⁴⁸Ca in the f7/2–p3/2–p1/2–f5/2 shell model with a surface delta force, spin 2

⁴⁸Ca is modelled as eight neutrons outside an inert ⁴⁰Ca core, in the finite basis of the orbits 0f7/2, 1p3/2, 1p1/2 and 0f5/2 at ε = 0, 2.1, 4 and 6.5 MeV. They interact only through the surface delta force −4πA δ(Ω₁₂), with all radial integrals set to 1 and A = 0.5 MeV. Bound E, the lowest of the 1,390 levels with spin I = 2.

Bounds are rounded outwards (lower ones down, upper ones up). Gaps come from the printed numbers, and each set of other percentages is rounded to sum to 100%, counting any unlisted rest.

Some diagonal elements of the interaction V, in MeV:
f7/2–f7/2, J = 0, 2, 4, 6: −2.00, −0.48, −0.23, −0.12
f7/2–p3/2, J = 2…5: −1.03, 0, −0.32, 0
f7/2–p1/2, J = 3, 4: 0, −0.44
p3/2–p3/2, J = 0, 2: −1.00, −0.20
p3/2–p1/2, J = 1, 2: 0, −0.40
p1/2–p1/2, J = 0: −0.50
Between J = 0 pairs in f7/2, p3/2, p1/2, f5/2, V ≈ [−2.00, −1.41, −1.00, −1.73; −1.41, −1.00, −0.71, −1.22; −1.00, −0.71, −0.50, −0.87; −1.73, −1.22, −0.87, −1.50].

Average over all determinants of (f7/2)⁸. Pair counts times means of the unrounded V are 28·(−0.2857) for f7/2–f7/2. With Σε = 0, this centroid, taken without regard to spin, is −8.00.

H is the sum over 28 pairs of V + (ε₁ + ε₂)/7, whose lowest eigenvalues are at least −4.323 (J = 0), −2.651 (J = 2), −1.307 (J = 4) and −0.278 (J = 6). So E ≥ 28·(−4.323) ≥ −121.05. By Yang's bound one pair state holds at most 8·14/(2·20) = 14/5 pairs, so filling the multiplets gives E ≥ (14/5)·(−4.323) + 14·(−2.651) + (56/5)·(−1.307) ≥ −63.86.

Minimizing ⟨H⟩ over two-body density matrices that obey necessary conditions gives a lower bound. Coupled to good angular momentum, the matrix has 94 entries, with ⟨I²⟩ = 6 (which fixes the spin only on average). D, Q and G require ⟨O†O⟩ ≥ 0 for O = aa, a†a† and a†a, and T1 and T2 require ⟨O†O + OO†⟩ ≥ 0 for a†a†a† and a†a†a, in blocks labelled by the rank of O. Where a row's optimum clearly violates a block not yet imposed, one is named.
conditions | blocks, largest size | E ≥ | gap | violated eigenvalue | time
D | 7, 8 | −67.21 | 1188% | G(1): −2.4 | 30 ms
DQ | 14, 8 | −67.21 | 1188% | G(1): −2.4 | 50 ms
DG | 15, 13 | −10.33 | 51% | Q(0): −0.045 | 80 ms
DQG | 22, 13 | −10.27 | 49% | T2(3/2): −0.039 | 0.1 s
+T1 | 31, 28 | −10.16 | 47% | T2(3/2): −0.028 | 0.3 s
+T2 | 41, 89 | −9.88 | 42% | – | 3 s
From above, diagonalization (10,795 states, 1 s) gives −7.80. So −9.88 ≤ E ≤ −7.80 MeV, with the lower bound from the +T2 row, whose own certificate isn't printed. Gaps to that upper bound are shares of 5.00 MeV, the depth of V's lowest eigenvalue.

In the trial state, the DQG certificate's squares make up its gap of 2.47 MeV (G 81%, D 10%, Q 9%). Of its 8 G blocks, these matter most. Listed, from unrounded values, are the lowest eigenvalue at the DQ optimum, the MeV lost if the block is dropped, its squares' value in the trial state, and the main transitions in its leading square.
block | eigenvalue | loss | value | transitions
(1) | −2.43 | 4.3 | 0.27 | 45% f5/2→f7/2, 24% f5/2→f5/2, 7% p1/2→p3/2
(3) | −2.35 | 2.9 | 0.72 | 27% p3/2→f7/2, 25% f7/2→f7/2, 18% p1/2→f7/2
(2) | −2.39 | 0.38 | 0.75 | 41% f5/2→f7/2, 21% f5/2→p3/2, 12% p3/2→f7/2
(4) | −1.46 | 0.14 | 0.09 | 57% f5/2→f7/2, 24% f5/2→p3/2, 12% p1/2→f7/2
(5) | −1.43 | 0.045 | 0.17 | 48% f7/2→f7/2, 24% p3/2→f7/2, 15% f5/2→f5/2

The orbits' occupations (uncertified), and the number of pairs in the fullest J = 0 state:
optimum | f7/2 | p3/2 | p1/2 | f5/2 | pairs
DQ | 3.44 | 1.56 | 0.81 | 2.19 | 16.46
DQG | 6.98 | 0.71 | 0.12 | 0.18 | 1.45
+T1 | 6.90 | 0.80 | 0.13 | 0.17 | 1.49
+T2 | 6.99 | 0.74 | 0.12 | 0.15 | 1.43
diagonalization | 6.38 | 1.40 | 0.11 | 0.12 | 0.93

With ⟨H⟩ ≤ −7.8 added, the last rung proves that the lowest state has, on average, 5.03 to 7.90 nucleons in f7/2, 0.00 to 2.56 in p3/2, 0.00 to 1.01 in p1/2 and 0.00 to 0.89 in f5/2. So f7/2 holds at least 0.10 fewer than the 8 of simple filling.